Bazley's projection for a perturbed oscillator in three dimensions

(a) A particle in three dimensions has H = −∇² + V with V = V₀ + P, V₀ = 4r² and P = 2/(r² + 2) (ħ²/2m = 1). E₀ is its lowest energy with angular momentum ℓ = 2. Bound E₀ from below using only matrix elements of 1/P.
(b) As in (a), with P = 2/(r² + 4).

Bounds are rounded outwards (lower ones down, upper ones up). Gaps and percentages come from the rounded numbers as printed.

(a) Writing ψ = r²Yf(r), with Y a spherical harmonic, makes f a radial function in 7 dimensions, with ∇²f = f″ + 6f′/r and weight r⁶.

With V₀ alone the levels are eₙ = 2(4n + 7), so E₀ ≥ 14. As P > 0, Cauchy–Schwarz gives P ≥ Σ|φᵢ⟩(M⁻¹)ᵢⱼ⟨φⱼ| over the first few eigenfunctions, with Mᵢⱼ = (φᵢ, φⱼ/P). This leaves all other levels unmoved. Here 1/P = r²/2 + 1. In units of ‖φ₀‖², integrals are averages over e^(−2r²), with ⟨rⁿ⁺²⟩/⟨rⁿ⟩ = (n + 7)/4.

Start with φ₀ = e^(−r²):
  M₀₀ = ⟨1 + r²/2⟩ = 1 + 7/8 = 15/8
The lowest level moves to 14 + 8/15 = 218/15, which is under e₁ = 22 and so bounds E₀.

Add φ₁ = (1 − 4r²/7)e^(−r²), of energy 22 and squared norm 2/7:
  M₀₁ = ⟨1 − r²/14 − 2r⁴/7⟩ = 1 − 1/8 − 9/8 = −1/4
  M₁₁ = ⟨1 − 9r²/14 − 12r⁴/49 + 8r⁶/49⟩ = 1 − 9/8 − 27/28 + 99/56 = 19/28
On this span the operator is diag(e) + M⁻¹diag(‖φ‖²) = [[3946/271, 16/271], [56/271, 6082/271]]. Its characteristic equation 271E² − 10028E + 88556 = 0 has no root below 14.5593, which is under e₂ = 30 and so bounds E₀.

Upper bound. Take f = (2 + r²)φ with φ = e^(−5r²/4), where the prefactor cancels the denominator of P. Averaging over the normalized φ², ⟨rⁿ⁺²⟩/⟨rⁿ⟩ = (n + 7)/5, so ⟨r²⟩ = 7/5, ⟨r⁴⟩ = 63/25 and ⟨r⁶⟩ = 693/125. Then
  norm = ⟨r⁴ + 4r² + 4⟩ = 63/25 + 28/5 + 4 = 303/25
  kinetic = ⟨25r⁶/4 + 15r⁴ + 9r²⟩ = 693/20 + 189/5 + 63/5 = 1701/20
  potential = ⟨4r⁶ + 16r⁴ + 18r² + 4⟩ = 2772/125 + 1008/25 + 126/5 + 4 = 11462/125
and E₀ ≤ (1701/20 + 11462/125)/(303/25) = 88373/6060 < 14.5831.

So 14.5593 ≤ E₀ ≤ 14.5831, a gap of 4.2% of the shift that P causes (0.562). Numerically (uncertified) E₀ ≈ 14.56194. On the same scale the lower bounds 14.0000, 14.5333 and 14.5593 miss it by 100%, 5.1% and 0.47%, and the upper by 3.8%.

(b) With V₀ alone the levels are eₙ = 2(4n + 7), so E₀ ≥ 14. Here 1/P = r²/2 + 2.

Start with φ₀ = e^(−r²):
  M₀₀ = ⟨2 + r²/2⟩ = 2 + 7/8 = 23/8
The lowest level moves to 14 + 8/23 = 330/23, which is under e₁ = 22 and so bounds E₀.

Add φ₁ = (1 − 4r²/7)e^(−r²), of energy 22 and squared norm 2/7:
  M₀₁ = ⟨2 − 9r²/14 − 2r⁴/7⟩ = 2 − 9/8 − 9/8 = −1/4
  M₁₁ = ⟨2 − 25r²/14 + 4r⁴/49 + 8r⁶/49⟩ = 2 − 25/8 + 9/28 + 99/56 = 27/28
On this span the operator is diag(e) + M⁻¹diag(‖φ‖²) = [[8714/607, 16/607], [56/607, 13538/607]]. Its characteristic equation 607E² − 22252E + 194348 = 0 has no root below 14.35554, which is under e₂ = 30 and so bounds E₀.

Upper bound. Take f = (4 + r²)φ with φ = e^(−7r²/6), where the prefactor cancels the denominator of P. Averaging over the normalized φ², ⟨rⁿ⁺²⟩/⟨rⁿ⟩ = 3(n + 7)/14, so ⟨r²⟩ = 3/2, ⟨r⁴⟩ = 81/28 and ⟨r⁶⟩ = 2673/392. Then
  norm = ⟨r⁴ + 8r² + 16⟩ = 81/28 + 12 + 16 = 865/28
  kinetic = ⟨49r⁶/9 + 308r⁴/9 + 484r²/9⟩ = 297/8 + 99 + 242/3 = 5203/24
  potential = ⟨4r⁶ + 32r⁴ + 66r² + 8⟩ = 2673/98 + 648/7 + 99 + 8 = 22231/98
and E₀ ≤ (5203/24 + 22231/98)/(865/28) < 14.36056.

So 14.35554 ≤ E₀ ≤ 14.36056, a gap of 1.4% of the shift that P causes (0.356). Numerically (uncertified) E₀ ≈ 14.355902. On the same scale the lower bounds 14.00000, 14.34782 and 14.35554 miss it by 100%, 2.3% and 0.10%, and the upper by 1.3%.